A ground-state bootstrap for the XY Kondo necklace

Each cell n ∈ ℤ has two spins ½, with Pauli matrices (Xₙ, Yₙ, Zₙ) and (X′ₙ, Y′ₙ, Z′ₙ), and

H = Σₙ [XₙXₙ₊₁ + YₙYₙ₊₁ + 0.25 (XₙX′ₙ + YₙY′ₙ + ZₙZ′ₙ)].

Without a trial state, bound ⟨ZₙZ′ₙ⟩ and the energy per cell, e, in every translation-invariant ground state.

Bounds are rounded outwards (lower ones down, upper ones up). Widths and percentages come from the printed bounds.

A ground state is stationary and no local operator A can lower its energy, so ⟨[H, A]⟩ = 0 and ⟨A†[H, A]⟩ ≥ 0. For example,

[H, Xₙ] = 2i(0.25YₙZ′ₙ − 0.25ZₙY′ₙ − Yₙ₋₁Zₙ − ZₙYₙ₊₁),
[H, Zₙ] = 2i(0.25XₙY′ₙ − 0.25YₙX′ₙ − Xₙ₋₁Yₙ + Yₙ₋₁Xₙ + XₙYₙ₊₁ − YₙXₙ₊₁),
[H, X′ₙ] = 2i(−0.25YₙZ′ₙ + 0.25ZₙY′ₙ),
[H, Z′ₙ] = 2i(−0.25XₙY′ₙ + 0.25YₙX′ₙ).

A semidefinite program over locally translation-invariant density matrices on five spins (ordered 1, 1′, 2, …) gives only ⟨ZₙZ′ₙ⟩ ≥ −1. Each line adds one equation, or the real part of one inequality, rescaled and with its strings translated to the origin. It was picked for its gain and brevity, from up to 12 violated ones tried at that step. Its value at the previous optimum and the program's new bound follow.
- A = 2Z′₁ − iY₁X′₁: ⟨5X₁X′₁ + 5Y₁Y′₁ − 4Z₁Z′₁ + 8X₁X₂⟩ ≤ −4 (was 4.00), and still ⟨ZₙZ′ₙ⟩ ≥ −1.
- A = Y′₁X₂Z′₂: ⟨Y′₁Y₂ − Y′₁Y′₂ + X₁Z′₁X₂Z′₂ − 4Y₁Y′₁Z₂Z′₂ − Z₁X′₁X₂Z′₂ − 4Y′₁Z₂Z′₂Y₃⟩ = 0 (was −3.27), and now ⟨ZₙZ′ₙ⟩ ≥ −0.908.
- A = 2Z′₁ + iX₁Y′₁ − iY₁X′₁: ⟨X₁X′₁ + Y₁Y′₁ − Z₁Z′₁ + X₁X₂ + Y₁Y₂⟩ ≤ −1 (was −0.71), and now ⟨ZₙZ′ₙ⟩ ≥ −0.881.
- A = X′₁Y₂Z′₂: ⟨X′₁X₂ − X′₁X′₂ − 4X₁X′₁Z₂Z′₂ + Y₁Z′₁Y₂Z′₂ − Z₁Y′₁Y₂Z′₂ − 4X′₁Z₂Z′₂X₃⟩ = 0 (was −2.51), and now ⟨ZₙZ′ₙ⟩ ≥ −0.847.

Starting afresh from ⟨ZₙZ′ₙ⟩ ≤ 1:
- A = Y₁ − 2Y′₁ + iX₁Z′₁: ⟨5X₁X′₁ − 3Y₁Y′₁ + 5Z₁Z′₁ + 4X₁X₂ + 4Y₁Y₂⟩ ≤ −3 (was 5.00), and still ⟨ZₙZ′ₙ⟩ ≤ 1.
- A = X₁ − 2X′₁ − iY₁Z′₁: ⟨3X₁X′₁ − 5Y₁Y′₁ − 5Z₁Z′₁ − 4X₁X₂ − 4Y₁Y₂⟩ ≥ 3 (was −13.00), and now ⟨ZₙZ′ₙ⟩ ≤ 0.451.
- A = 3X′₁ + iY₁Z′₁: ⟨3X₁X′₁ − 5Y₁Y′₁ − 5Z₁Z′₁ − 4X₁X₂⟩ ≥ 3 (was 0.55), and now ⟨ZₙZ′ₙ⟩ ≤ 0.299.
- A = 3Y′₁ − iX₁Z′₁: ⟨5X₁X′₁ − 3Y₁Y′₁ + 5Z₁Z′₁ + 4Y₁Y₂⟩ ≤ −3 (was 0.08), and now ⟨ZₙZ′ₙ⟩ ≤ 0.097.

Starting afresh from e ≤ 1.574:
- A = 2Z₂ + iX′₁Y₂ − iY′₁X₂: ⟨11X₁X′₁ + 11Y₁Y′₁ + 2Z₁Z′₁ + 20X₁X₂ + 20Y₁Y₂ − Z₁Z₂ + 2X′₁X′₂ + 2Y′₁Y′₂ − Z′₁Z′₂ + 8X′₁X₃ + 8Y′₁Y₃⟩ ≤ 0 (was 48.90), and now e ≤ 0.798.
- A = X₂ − iY′₁Z₂ + iZ′₁Y₂: ⟨4X₁X′₁ + 5Y₁Y′₁ − 3Z₁Z′₁ − 14X₁X₂ − 16Y₁Y₂ + 2X′₁X′₂ + 2Y′₁Y′₂ + 2Z′₁Z′₂ + 8X′₁X₃ + 8Y′₁Y₃⟩ ≥ 0 (was −31.67), and now e ≤ 0.231.
- A = Z′₁ + 2iX′₁Y₂ + 2iY′₁X₂: ⟨9X₁X′₁ + 9Y₁Y′₁ + 16Z₁Z′₁ + 36X₁X₂ + 28Y₁Y₂ + 8Z₁Z₂ + 8Z′₁Z′₂⟩ ≤ 0 (was 32.00), and now e ≤ 0.064.

The state may be averaged over complex conjugation and over the Pauli strings that commute with H, which settles many equations. With the remaining ones that fit the window (for single strings A within it), and the inequalities of all A on k adjacent spins, the bounds are as follows. Widths are those of e, relative to the estimate |e| ≈ 1.53029 from the trial state below.

spins | k | equations | ⟨ZₙZ′ₙ⟩ | e | width / |e| | time
3 | 1 | 0 | −1 to 0.334 | −2.093 to 0.001 | 137% | 0.06 s
4 | 1 | 0 | −1 to 0.334 | −2.093 to 0.001 | 137% | 0.1 s
5 | 3 | 12 | −0.732 to −0.070 | −1.641 to −1.033 | 40% | 0.6 s
6 | 3 | 36 | −0.728 to −0.090 | −1.6410 to −1.037 | 39% | 3 s

A matrix-product state of bond dimension 32 has ⟨ZₙZ′ₙ⟩ = −0.2613 and proves e ≤ −1.53029. On six spins:

conditions | ⟨ZₙZ′ₙ⟩
equations only | −0.938 to 1
equations, k = 1 | −0.933 to 0.334
equations, k = 2 | −0.745 to −0.005
equations, k = 3 | −0.728 to −0.090
e ≤ −1.53029 only | −0.635 to 0.026
equations, k = 3, e ≤ −1.53029 | −0.416 to −0.112

On six spins positivity alone gives e ≥ −1.6417, and commutators raise that to −1.6410, closing about 0.6% of its gap to −1.53029. Without a trial state, the best bounds are −0.728 ≤ ⟨ZₙZ′ₙ⟩ ≤ −0.090 and −1.6410 ≤ e ≤ −1.037. They come from the first table's row for six spins. The programs' certificates are not printed.